Closed-form bounds for a C₂₃H₁₇ radical with four hexagons in the Hubbard model

The molecule is C₂₃H₁₇, with the SMILES C=Cc1ccccc1[CH]c1cc2ccccc2c2ccccc12. Its 23 carbons, numbered in that order, have one π orbital each, and the 26 bonds are 1–2–…–23, 3–8, 10–23, 12–17 and 18–23. The Hamiltonian is H = −t Σ hᵢⱼ + U Σ nᵢ↑nᵢ↓, where hᵢⱼ = Σσ (c†ᵢσ cⱼσ + h.c.) hops along a bond. Here t = 1 and U = 2, so energies are in units of t.

We bracket E₀, the lowest energy of this finite lattice model with 23 π electrons, from the bond graph and its spectrum. Working figures are rounded, while bounds come from interval arithmetic.

Bounds are rounded outwards (lower ones down, upper ones up), and working figures to the nearest. Gaps and percentages come from the printed bounds.

The graph is bipartite, with the 12 atoms 1, 3, 5, 7, 9, 11, 13, 15, 17, 19, 21 and 23 on one sublattice and 11 on the other, so by Lieb's theorem the ground state has spin 1/2. Its adjacency matrix A has one zero eigenvalue, and the others are ±x, where y = x² solves y¹¹ − 26y¹⁰ + 289y⁹ − … − 324 = 0. So x = 2.4862, 2.2378, 1.9578, 1.6952, 1.4142, 1.3174, 1.2345, 1.1159, 0.7938, 0.7498 and 0.6381. Dropping the repulsion gives E₀ ≥ −2Σx ≥ −31.282.

At half filling the repulsion equals Σ(nᵢ − 1)². Give each atom all of its repulsion and half of each hop. Its d neighbours act as one orbital with hopping √d/2, so that star's lowest energy is 0.5 − √(0.25 + d). With one of degree 1, 15 of degree 2 and seven of degree 3, E₀ ≥ −0.6181 − 15×1.0000 − 7×1.3028 = −24.7377.

Langer and Mattis's bound splits H − 11.5 by spin, into two copies of Tσ + 0.5Σsᵢ(nᵢσ − ½), where Tσ is one spin's hopping and sᵢ = 2nᵢ,−σ − 1 = ±1 is conserved. With s the diagonal matrix of those signs, each is at least −½tr√(A² + 0.25 − 0.5(As + sA)). Changing sign on one sublattice reverses only the last term, so by concavity it can be dropped:
E₀ ≥ 11.5 − tr√(A² + 0.25) ≈ 11.5 − 2(2.5360 + 2.2930 + 2.0206 + 1.7674 + 1.5000 + 1.4091 + 1.3319 + 1.2228 + 0.9381 + 0.9012 + 0.8107) − 0.5 = −22.4616, and the certified bound is E₀ ≥ −22.462.

For upper bounds, let the two spins fill the negative levels of −A with opposite staggered potentials ±Δ. At Δ = 0.2, with ω = √(x² + Δ²), each eigenvalue ±x contributes −x²/ω to the hopping energy and Δ/ω to the total staggered moment.

x | eigenvalues | ω | x²/ω | Δ/ω
2.4862 | 2 | 2.4942 | 2.4782 | 0.0802
2.2378 | 2 | 2.2467 | 2.2289 | 0.0890
1.9578 | 2 | 1.9680 | 1.9477 | 0.1016
1.6952 | 2 | 1.7070 | 1.6835 | 0.1172
1.4142 | 2 | 1.4283 | 1.4002 | 0.1400
1.3174 | 2 | 1.3325 | 1.3025 | 0.1501
1.2345 | 2 | 1.2506 | 1.2186 | 0.1599
1.1159 | 2 | 1.1337 | 1.0984 | 0.1764
0.7938 | 2 | 0.8186 | 0.7698 | 0.2443
0.7498 | 2 | 0.7760 | 0.7245 | 0.2577
0.6381 | 2 | 0.6687 | 0.6089 | 0.2991
0.0000 | 1 | 0.2000 | 0.0000 | 1.0000

The hopping energy is −30.9224, and the moment per atom is m = 0.20135. Each atom's double occupancy is (1 − mᵢ²)/4, and uneven moments only lower the total, so this spin-density wave's repulsion is at most 11.5(1 − m²) ≈ 11.0338, and E₀ ≤ −19.888. A self-consistent unrestricted determinant reaches −19.954, with |n↑ − n↓| = 0.49 (9), 0.41 (1), 0.36 (11), 0.27 (2), 0.24 (7), 0.21 (3, 5), 0.20 (4), 0.19 (6), 0.18 (10), 0.17 (8), 0.16 (13), 0.14 (15), 0.12 (16, 17), 0.11 (14), 0.10 (12, 22), 0.09 (19, 20, 21, 23) and 0.08 (18) on the atoms in brackets.

A product of singlets puts the six-electron ground state on the hexagons {3, 4, 5, 6, 7, 8}, {12, 13, 14, 15, 16, 17} and {18, 19, 20, 21, 22, 23} (at most −5.4094 each) and the two-electron one on 1–2 and 10–11 (1 − √5 = −1.2361 each), and leaves one electron on atom 9. The other six bonds average to zero, so E₀ ≤ −18.700.

With the unrestricted determinant, −22.462 ≤ E₀ ≤ −19.954, a gap of 13% of that state's binding energy from separate atoms. Redoing the closed-form constructions at other U gives:

U | E₀ ≥ | ≤ spin-density wave | ≤ product of singlets | gap to the best of these
0.5 | −28.676 | −28.411 | −25.356 | 0.93%
1 | −26.352 | −25.548 | −22.926 | 3.1%
4 | −16.967 | −11.966 | −12.662 | 34%
8 | −10.970 | −6.353 | −7.088 | 55%
16 | −6.165 | −3.231 | −3.673 | 68%